Ground state of 8 particles with the Yukawa repulsion exp(−2r)/r on a cone

8 identical classical particles lie on the cone z = 4ρ, ρ ≤ 1 (ρ is the distance from the z axis). Each of the 28 pairs adds v = exp(−2r)/r, with r the straight-line distance. Enclose the lowest energy E₀ over all configurations.

Bounds, including the cost of any other n, are rounded outwards (lower ones down, upper ones up). Gaps come from the printed bounds.

The tangent in r² at r = 3.21 gives v ≥ 0.0023897 − 0.00018268r² (rounded outwards). All points lie in a ball of squared radius 289/64, so Σ_pairs r² ≤ 289, and E₀ ≥ 0.014. A regular 8-gon at ρ = 1 has the distances 0.765, 1.414, 1.848, 2. Unrounded, they give v = 0.283, 0.0418, 0.0134, 0.00916, so E₀ ≤ 2.75.

The best of 600 numerical descents (point group Cs), with its particles grouped by place on the meridian, and with distances and energies from the unrounded positions:
particles | ρ | z | azimuths φ (°) | nearest r | Σv within
1 | 0 | 0 | – | 1.315 | 0
1 | 0.319 | 1.275 | 224 | 1.315 | 0
2 | 0.64 | 2.562 | 128 320 | 1.274 | 0.06138
4 | 1 | 4 | 0 88 180 268 | 1.389 | 0.18600
Pairs between rows add 0.05489 (1 with 2), 0.00385 (1 with 3), 0.00025 (1 with 4), 0.06885 (2 with 3), 0.00407 (2 with 4), 0.12896 (3 with 4). The total, verified and rounded up, gives E₀ ≤ 0.50825.

Let K(x, x′) = Σ_m K_m(s, s′) cos m(φ − φ′), s being the place on the meridian. If each K_m is a positive semidefinite form in a few functions of s, then Σ_ij K, with i = j included, is a sum of squares. Subtracting it and sharing the one-body terms among the pairs gives E₀ ≥ 28 min [v − 2K(x, x′) + W(x) + W(x′)] with W = −K(x, x)/7. With functions adapted to the trial configuration above, a semidefinite program picks K at sampled positions, and the minimum is then bounded rigorously on small cells that cover all positions. Its dual, the relaxed optimum, is a pair distribution that no configuration need have. The table gives its (uncertified) particle count and mean z in zones cut midway between the rows above. Gaps are relative to 8a|v′(a)| = 1.47, with a = 1.35 the median nearest distance.
functions for m = 0, 1, … | relaxed optimum | lower bound | gap | seconds
4 1 | 1.43 at 0.12, 0.76 at 1.63, 1.46 at 2.19, 4.35 at 4 | 0.255 | 17% | 6.6
5 2 1 | 0.99 at 0.03, 0.99 at 1.31, 1.66 at 2.47, 4.36 at 3.99 | 0.4489 | 4.0% | 6.4
8 4 3 1 | 1 at ≈0, 1.02 at 1.28, 1.94 at 2.55, 4.04 at 3.99 | 0.50599 | 0.15% | 7.6
10 7 5 3 2 1 | 1 at ≈0, 1 at 1.28, 1.97 at 2.56, 4.03 at 4 | 0.50713 | 0.076% | 9.1
13 11 8 7 5 3 2 1 | 1 at ≈0, 1 at 1.27, 2 at 2.56, 4 at 4 | 0.50748 | 0.052% | 9.2

A harmonic costs nothing on a thin ring where its own sum vanishes. On the trial's largest row, the unrounded angles give Σ_ij cos m(φ − φ′) = 8×10⁻⁶, 0.02, 9×10⁻⁵, 15.92, 0.0002, 0.18, 0.0005 for m = 1 to 7. Most of the best kernel's gap of 0.00077 is lost in passing from sampled positions to whole cells.

The number n of particles with z < 3.25 is 4 in the trial and 4 in the best kernel's relaxed optimum. Once n is fixed, pairs with two, one or no particles there can have separate minima. For n = 4 a new kernel gives 6 × 0.01926118 + 16 × 0.01789347 + 6 × 0.01765575 ≥ 0.50779. One more kernel is made for n = 0 to 3 together and one for n = 5 to 8 together (32 s in all), and each n takes the best bound from any kernel, the earlier ones included:
n | E, at least
0 to 1 | 0.74256
2 | 0.68041
3 | 0.57238
4 | 0.50779
5 | 0.56479
6 | 0.63372
7 to 8 | 0.68995
Every ground state thus has n = 4, and any other n costs at least 0.056 more. In all, 0.50779 ≤ E₀ ≤ 0.50825, a gap of 0.031% against the tangent's 34%.